Barta and Temple with polynomials for a quadratic-plus-quartic potential in a disc

(a) A particle in the unit disc, with ψ = 0 on the boundary, has H = −∇² + V with V = 4r² − 2r⁴ (ħ²/2m = 1). E₀ is its lowest energy with angular momentum ℓ = 1. Enclose E₀.
(b) As in (a), with V = 4r² − 8r⁴.

Bounds are rounded outwards (lower ones down, upper ones up), the second level without V is rounded down, and energy variances are rounded up. Gaps and percentages come from the rounded numbers as printed.

(a) Writing ψ = re^(iθ)f(r) makes f a radial function in 4 dimensions, with ∇²f = f″ + 3f′/r and weight r³.

If f > 0 inside, Barta's inequality gives E₀ ≥ inf U, where U = Hf/f.

For f = (1 − r²)(1 − r²/2) = 1 − 3r²/2 + r⁴/2, Hf = 12 − 8r² − 8r⁴ + 5r⁶ − r⁸, and
  (2 − r²)(U − 12) = 20r² − 8r⁴ + 2r⁶ = 2r²(r² − 2)² + 12r² ≥ 0
so E₀ ≥ 12.

For f = (1 − r²)(1 − 9r²/10 + 3r⁴/10) = 1 − 19r²/10 + 6r⁴/5 − 3r⁶/10, Hf = 76/5 − 124r²/5 + 24r⁴/5 + 43r⁶/5 − 18r⁸/5 + 3r¹⁰/5, and
  (1 − r)(1 + r)(10 − 9r² + 3r⁴)(U − 76/5) = 204r²/5 − 672r⁴/5 + 658r⁶/5 − 36r⁸ + 6r¹⁰ = r²(r² − 2/3)²[6(r² − 7/3)² + 884/15] + 4r²/45 + 8r⁴/45 ≥ 0
so E₀ ≥ 76/5 = 15.2.

Without V the second level of this sector is j² > 49, with j the second zero of the Bessel function of order 1. As
  V = 4r² − 2r⁴ = r²(4 − 2r²) ≥ 0
H's second level is E₁ ≥ 49 = ρ. If E₁ ≥ ρ, then (H − E₀)(H − ρ) ≥ 0, so a state of mean energy η < ρ and variance σ² gives Temple's bounds η − σ²/(ρ − η) ≤ E₀ ≤ η.

For f = 1 − 9r²/5 + r⁴ − r⁶/5, (H − 16)f = −8/5 + 44r²/5 − 78r⁴/5 + 54r⁶/5 − 14r⁸/5 + 2r¹⁰/5. Averaging over the normalized measure, ⟨rⁿ⟩ = 4/(n + 4). Then
  ‖f‖² = ⟨1 − 18r²/5 + 131r⁴/25 − 4r⁶ + 43r⁸/25 − 2r¹⁰/5 + r¹²/25⟩ = 1 − 12/5 + 131/50 − 8/5 + 43/75 − 4/35 + 1/100 = 187/2100
  (f, (H − 16)f) = ⟨−8/5 + 292r²/25 − 826r⁴/25 + 48r⁶ − 198r⁸/5 + 484r¹⁰/25 − 142r¹²/25 + 24r¹⁴/25 − 2r¹⁶/25⟩ = −8/5 + 584/75 − 413/25 + 96/5 − 66/5 + 968/175 − 71/50 + 16/75 − 2/125 = −43/1750
  ‖(H − 16)f‖² = ⟨64/25 − 704r²/25 + 3184r⁴/25 − 7728r⁶/25 + 2212r⁸/5 − 9688r¹⁰/25 + 5276r¹²/25 − 1824r¹⁴/25 + 412r¹⁶/25 − 56r¹⁸/25 + 4r²⁰/25⟩ = 64/25 − 1408/75 + 1592/25 − 15456/125 + 2212/15 − 2768/25 + 1319/25 − 1216/75 + 412/125 − 112/275 + 2/75 = 113/4125
so η = 16 + (−43/1750)/(187/2100) = 14702/935 and σ² = (113/4125)/(187/2100) − (258/935)² < 0.232. Thus E₀ ≥ 14702/935 − 0.232/(49 − 14702/935) > 15.7170.

So 15.7170 ≤ E₀ ≤ 15.7241, a gap of 0.048% of the kinetic energy (14.7). Numerically (uncertified) E₀ ≈ 15.71804. On the same scale the lower bounds 12.0000, 15.2000 and 15.7170 miss it by 25%, 3.5% and 0.0071%, and the upper by 0.041%.

(b) For f = (1 − r²)(1 − r²/2) = 1 − 3r²/2 + r⁴/2, Hf = 12 − 8r² − 14r⁴ + 14r⁶ − 4r⁸, and
  (2 − r²)(U − 12) = 20r² − 20r⁴ + 8r⁶ = 5r²(r² − 2)² + 3r⁶ ≥ 0
so E₀ ≥ 12.

For f = (1 − r²)(1 − 4r²/5 + 4r⁴/15) = 1 − 9r²/5 + 16r⁴/15 − 4r⁶/15, Hf = 72/5 − 108r²/5 − 12r⁴/5 + 56r⁶/3 − 48r⁸/5 + 32r¹⁰/15, and
  (1 − r)(1 + r)(15 − 12r² + 4r⁴)(U − 57/4) = 9/4 + 243r²/4 − 264r⁴ + 337r⁶ − 144r⁸ + 32r¹⁰ = r²(r² − 7/12)²[32(r² − 5/3)² + 1015/9] + (409/54)(r² − 1/2)² + (77/216 − 43r²/144) ≥ 0
so E₀ ≥ 57/4 = 14.25.

As
  V + 4 = 4 + 4r² − 8r⁴ = (1 − r²)(4 + 8r²) ≥ 0
H's second level is E₁ ≥ 49 − 4 = 45 = ρ.

For f = 1 − 9r²/5 + r⁴ − r⁶/5, (H − 15)f = −3/5 + 7r² − 103r⁴/5 + 107r⁶/5 − 44r⁸/5 + 8r¹⁰/5. Averaging over the normalized measure, ⟨rⁿ⟩ = 4/(n + 4). Then
  ‖f‖² = ⟨1 − 18r²/5 + 131r⁴/25 − 4r⁶ + 43r⁸/25 − 2r¹⁰/5 + r¹²/25⟩ = 1 − 12/5 + 131/50 − 8/5 + 43/75 − 4/35 + 1/100 = 187/2100
  (f, (H − 15)f) = ⟨−3/5 + 202r²/25 − 169r⁴/5 + 328r⁶/5 − 1733r⁸/25 + 1074r¹⁰/25 − 399r¹²/25 + 84r¹⁴/25 − 8r¹⁶/25⟩ = −3/5 + 404/75 − 169/10 + 656/25 − 1733/75 + 2148/175 − 399/100 + 56/75 − 8/125 = −137/10500
  ‖(H − 15)f‖² = ⟨9/25 − 42r²/5 + 1843r⁴/25 − 7852r⁶/25 + 18363r⁸/25 − 5034r¹⁰/5 + 21073r¹²/25 − 11064r¹⁴/25 + 3648r¹⁶/25 − 704r¹⁸/25 + 64r²⁰/25⟩ = 9/25 − 28/5 + 1843/50 − 15704/125 + 6121/25 − 10068/35 + 21073/100 − 7376/75 + 3648/125 − 128/25 + 32/75 = 157/3500
so η = 15 + (−137/10500)/(187/2100) = 13888/935 and σ² = (157/3500)/(187/2100) − (137/935)² < 0.483. Thus E₀ ≥ 13888/935 − 0.483/(45 − 13888/935) > 14.8374.

So 14.8374 ≤ E₀ ≤ 14.8535, a gap of 0.11% of the kinetic energy (14.7). Numerically (uncertified) E₀ ≈ 14.84670. On the same scale the lower bounds 12.0000, 14.2500 and 14.8374 miss it by 19%, 4.1% and 0.063%, and the upper by 0.046%.